Bounds on the charge gap of benzimidazole in the Pariser–Parr–Pople model

The molecule is C₇H₆N₂, with the SMILES c1ccc2[nH]cnc2c1. Its nine heavy atoms, numbered in that order, have one π orbital each, and the 10 bonds are 1–2–…–9, 1–9 and 4–8. The Hamiltonian is H = −t Σ hᵢⱼ + Σ εᵢnᵢ + U Σ nᵢ↑nᵢ↓ + Σ Vᵢⱼ(nᵢ − zᵢ)(nⱼ − zⱼ), where hᵢⱼ = Σσ (c†ᵢσ cⱼσ + h.c.) hops along a bond. Here t = 2.4 eV and U = 11.26 eV. The site energy εᵢ is −10 eV on nitrogen 5, −2 eV on nitrogen 7, and 0 elsewhere. The core charge zᵢ is 2 on atom 5, and 1 elsewhere. The geometry is idealized as flat, with bonds of 1.4 Å and regular rings. The last sum has each pair of atoms once. At r Å apart, Vᵢⱼ is Ohno's form U/√(1 + (Ur/14.4)²) rounded to 0.01 eV, which at the shortest distances gives 7.59 eV at 1.40 Å, 5.54 eV at 2.265 Å and 5.25 eV at 2.425 Å.

E(N) is the lowest energy of this finite lattice model with N π electrons and any spin. We bound Δ = E(11) + E(9) − 2E(10), the model's ionization energy less its electron affinity.

Bounds are rounded outwards (lower ones down, upper ones up). Differences and percentages come from the printed numbers.

The Hückel levels are −11.1420, −5.1824, −3.9409, −2.2453, −1.8485, 1.7018, 2.5751, 3.0355 and 5.0467 eV, so 10 free electrons close a shell below a gap of 3.5503 eV. Atom by atom, the frontier orbitals are (0.15, 0.48, 0.22, −0.31, −0.03, 0.41, 0.34, −0.43, −0.36) at −1.8485 eV and (0.06, 0.31, −0.28, −0.12, 0.17, −0.71, 0.33, 0.19, −0.36) at 1.7018 eV. The interaction alone is least for occupations such as 111202101, 111202111 and 121202111, with 9, 10 and 11 electrons.

energy | N = 9 | N = 10 | N = 11 | second difference
free electrons | −46.8697 | −48.7182 | −47.0164 | 3.5503
least interaction energy | −4.35 | −2.3 | 9.99 | 10.24
best determinant found (upper bounds) | −32.752 | −31.209 | −20.524 | 9.142
Lanczos vector (upper bounds) | −33.788 | −32.281 | −21.464 | 9.310

The Lanczos vectors have spins 1/2, 0 and 1/2. To prove Δ > 0, lower bounds on E(9) and E(11) must add up to more than 2×(−32.281) = −64.562 eV. For each N we minimize ⟨H⟩ over moments for which ⟨A†B⟩ is a positive semidefinite matrix and ⟨A†(Σnᵢ − N)⟩ = 0, and verify the dual solution in interval arithmetic. For N = 9 and 11 every multiplet has a member with total Sᶻ = ½, so that is fixed too. Rung 0 draws A and B from 1, cᵢσ, nᵢ, nᵢ↑nᵢ↓, cᵢ↑cᵢ↓ and the spins Sᵢ, and each later rung adds a family, all together with adjoints, spin-rotated images and i ↔ j.

rung | added | most moments | seconds | E(9) ≥ | E(10) ≥ | E(11) ≥ | Δ ≥ | Δ ≤
0 | – | 495 | 1.1 | −40.872 | −39.018 | −27.413 | −3.723 | 22.784
1 | nᵢ↓cᵢ↑ on the 9 atoms | 711 | 1.3 | −37.844 | −36.040 | −25.470 | 1.248 | 16.828
2 | c†ᵢσ cⱼσ′ and cᵢσ cⱼσ′ on the 10 bonds | 2091 | 20 | −35.446 | −33.462 | −22.909 | 6.207 | 11.672
3 | Sᶻᵢcⱼ↑ + S⁻ᵢcⱼ↓ on the 10 bonds | 2907 | 32 | −35.162 | −33.237 | −22.688 | 6.712 | 11.222
4 | nᵢcⱼ↑ on the 10 bonds | 4287 | 96 | −34.748 | −32.817 | −22.263 | 7.551 | 10.382

Rung 1 is the first to prove Δ > 0. By the last, 10 electrons are favoured over both 9 and 11 for every chemical potential between −32.281 + 34.748 = 2.467 and −22.263 + 32.281 = 10.018 eV. From rung 2 on, the interaction provably widens the free gap of 3.5503 eV. The last brackets on the three energies are 0.960, 0.536 and 0.799 eV wide, which makes that on Δ 2.831 eV wide, or 30% of the trial states' |Δ|.

Rung 3 gives these bounds when it is told less about the sector.

rung 3 with | E(9) ≥ | E(10) ≥ | E(11) ≥ | Δ ≥ | Δ ≤
no condition on Sᶻ | −35.407 | −33.237 | −22.954 | 6.201 | 11.222
only ⟨Σnᵢ⟩ = N | −35.408 | −33.237 | −22.954 | 6.200 | 11.222

These are some of the last rung's uncertified moments, with the trial states' in brackets.

moment | N = 9 | N = 10 | N = 11
⟨n₁⟩ | 0.901 (0.919) | 1.018 (1.015) | 1.108 (1.077)
⟨n₂⟩ | 0.902 (0.924) | 1.015 (1.013) | 1.139 (1.135)
⟨n₃⟩ | 0.891 (0.829) | 1.046 (1.040) | 1.211 (1.244)
⟨n₄⟩ | 1.114 (1.173) | 1.127 (1.129) | 1.132 (1.090)
⟨n₅⟩ | 1.323 (1.303) | 1.504 (1.520) | 1.594 (1.605)
⟨n₆⟩ | 0.933 (0.949) | 1.018 (1.007) | 1.256 (1.261)
⟨n₇⟩ | 1.135 (1.108) | 1.302 (1.312) | 1.417 (1.435)
Σ⟨nᵢ↑nᵢ↓⟩ | 1.760 (1.892) | 2.387 (2.485) | 2.978 (3.090)